Pairing of 11 active spin-½ fermions in momentum shells of a periodic cube: quasi-spin bounds

Above one frozen level, the model keeps four levels at ε = 0, 1, 2, 3 (in model units), with room for 6, 12, 8, 6 time-reversed pairs. Of the 11 spin-½ fermions, one in level 1 stays unpaired (seniority 1), and its fixed energy 0 is left out. With p_j pairs in level j, and S₊ = Σ S_j₊ creating a pair in any state,
H = 2 p₂ + 4 p₃ + 6 p₄ − G S₊S₋, G = 0.5.
Bound the lowest energy E in this sector.

Bounds are rounded outwards (lower ones down, upper ones up), and the terms that go into them to the safe side. Gaps come from the printed numbers, unless stated otherwise.

Blocking leaves Ω = 5, 12, 8, 6 places for 5 pairs. The levels are quasi-spins 5/2, 6, 4, 3, with S_j₊S_j₋ = p_j(Ω_j − p_j + 1). The Fermi sea p = (5, 0, 0, 0) gives E ≤ 0 − 0.5·(5·1) = −2.5. The total quasi-spin is ≤ 31/2, so its Casimir gives S₊S₋ ≤ 5·27 = 135 and E ≥ 0 − 0.5·135 = −67.5. The state φ that attains 135 fills each level to 5/31, and has energy (5/31)·92 − 67.5 ≤ −52.6.

Cauchy–Schwarz. With weights w = 0.18, 0.39, 0.23, 0.2 of sum 1, S₊S₋ ≤ Σ S_j₊S_j₋/w_j, so H ≥ Σ f_j(p_j) with convex f_j:
f₁ = −(0.5/0.18) p(6 − p), increments −13.9, −8.3, −2.8, 2.8, 8.3
f₂ = 2 p − (0.5/0.39) p(13 − p), increments −13.4, −10.8, −8.3, −5.7, …, 14.8
f₃ = 4 p − (0.5/0.23) p(9 − p), increments −13.4, −9.0, −4.7, −0.3, 4.0, 8.3, 12.7, 17.0
f₄ = 6 p − (0.5/0.2) p(7 − p), increments −9.0, −4.0, 1.0, 6.0, 11.0, 16.0
The 5 smallest increments end at −9.0 (next: −9.0) and give p = (1, 2, 2, 0), so E ≥ −13.89 − 24.21 − 22.44 + 0 ≥ −60.6.

Schur complement. The state φ draws 5 of 31 places without replacement, so its energy variance is (5·26/30)·[392/31 − (92/31)²] ≤ 16.63. Orthogonal to φ the quasi-spin is ≤ 29/2, so S₊S₋ ≤ 4·26 and H ≥ 0 − 0.5·104 = −52. With φ's energy rounded down, the lower root of (−52.67 − E)(−52 − E) = 16.63 gives E ≥ −56.43.

Two-level pieces. Write H as a sum of three pieces, each with one step of the spectrum and a share of G, so that E is at least the sum of their minima. With q pairs above level k, a piece is tridiagonal in q, for two quasi-spins that Perron–Frobenius makes maximal.
k | piece | quasi-spins | q | lowest ≥
1 | 2 q − 0.18 S₊S₋ | 5/2, 13 | 0 to 5 | −16.412
2 | 2 q − 0.195 S₊S₋ | 17/2, 7 | 0 to 5 | −22.494
3 | 2 q − 0.125 S₊S₋ | 25/2, 3 | 0 to 5 | −15.494
Piece 1 has diagonal (−0.9, −4.12, −6.62, −8.4, −9.46, −9.8) and off-diagonal −0.18·(√130, 20, √648, √736, √550). Shifted by 16.412, its pivots are 15.5, 12.0, 8.71, 5.60, 2.70, 0.0014 > 0.
Piece 2 has diagonal (−12.675, −11.65, −9.845, −7.26, −3.895, 0.25) and off-diagonal −0.195·(√910, √1456, √1620, √1408, √850). Shifted by 22.494, its pivots are 9.82, 7.32, 5.09, 3.12, 1.44, 0.37 > 0.
Piece 3 has diagonal (−13.125, −9.75, −5.875, −1.5, 3.375, 8.75) and off-diagonal −0.125·(√630, √880, √828, 24, √250). Shifted by 15.494, its pivots are 2.37, 1.59, 0.964, 0.580, 3.35, 23 > 0.
Summing all three, E ≥ −54.40.

Barta. No off-diagonal element of H is positive, so E is at least the least local energy Hψ/ψ of any ψ > 0. With the amplitude Π x_j^p_j on each placement of the 5 pairs, Hψ/ψ = Σ 2ε_j p_j − G[5 + (Σ p_j/x_j)(Σ (Ω_j − p_j) x_j)]. For x = 1, 0.8646, 0.7616, 0.6804, the five lowest of the 56 fillings p and the highest are
(0, 0, 0, 5): 30 − 0.5·(5 + 7.34862·22.1484) ≥ −53.881
(0, 5, 0, 0): 10 − 0.5·(5 + 5.78303·21.2274) ≥ −53.880
(5, 0, 0, 0): 0 − 0.5·(5 + 5·20.5504) ≥ −53.876
(0, 0, 5, 0): 20 − 0.5·(5 + 6.56513·21.7424) ≥ −53.871
(0, 0, 1, 4): 28 − 0.5·(5 + 7.19192·22.0672) ≥ −53.853
(3, 0, 0, 2): 12 − 0.5·(5 + 5.93945·21.1896) ≥ −53.428
So E ≥ −53.881.

The projected BCS state (S₁₊ + 0.87 S₂₊ + 0.76 S₃₊ + 0.68 S₄₊)⁵|blocked⟩/5! has a squared norm of about 26557, the t⁵ coefficient of (1 + t)⁵ (1 + 0.7569 t)¹² (1 + 0.5776 t)⁸ (1 + 0.4624 t)⁶. It has ⟨p⟩ ≈ 1.11, 2.10, 1.11, 0.681 and, from unrounded values, Σ 2ε_j⟨p_j⟩ ≤ 12.7282 and ⟨S₊S₋⟩ ≥ 132.8903, so E ≤ 12.7282 − 0.5·132.8903 ≤ −53.716. Barta's least and greatest local energies Hψ/ψ for a converged ψ > 0 (56 components, 8 ms) give −53.718 ≤ E ≤ −53.717, with ⟨p⟩ ≈ 1.11, 2.10, 1.12, 0.680. That upper bound is a gain of 51.217 on the sea, of which this projected state misses 0.0020%.

The column G = 0.5 gives the gap from each lower bound above to −53.717, as a share of that gain. The other two use their own gains, and retuned, unrounded bounds.
method | G = 0.125 | G = 0.5 | G = 2 | time
Casimir | 202% | 27% | 5.9% | <1 ms
Cauchy–Schwarz | 22% | 13% | 12% | 30 ms
Schur | 155% | 5.3% | 0.034% | <1 ms
two-level pieces | 29% | 1.3% | 0.072% | 20 ms
Barta | 12% | 0.32% | 0.017% | 10 ms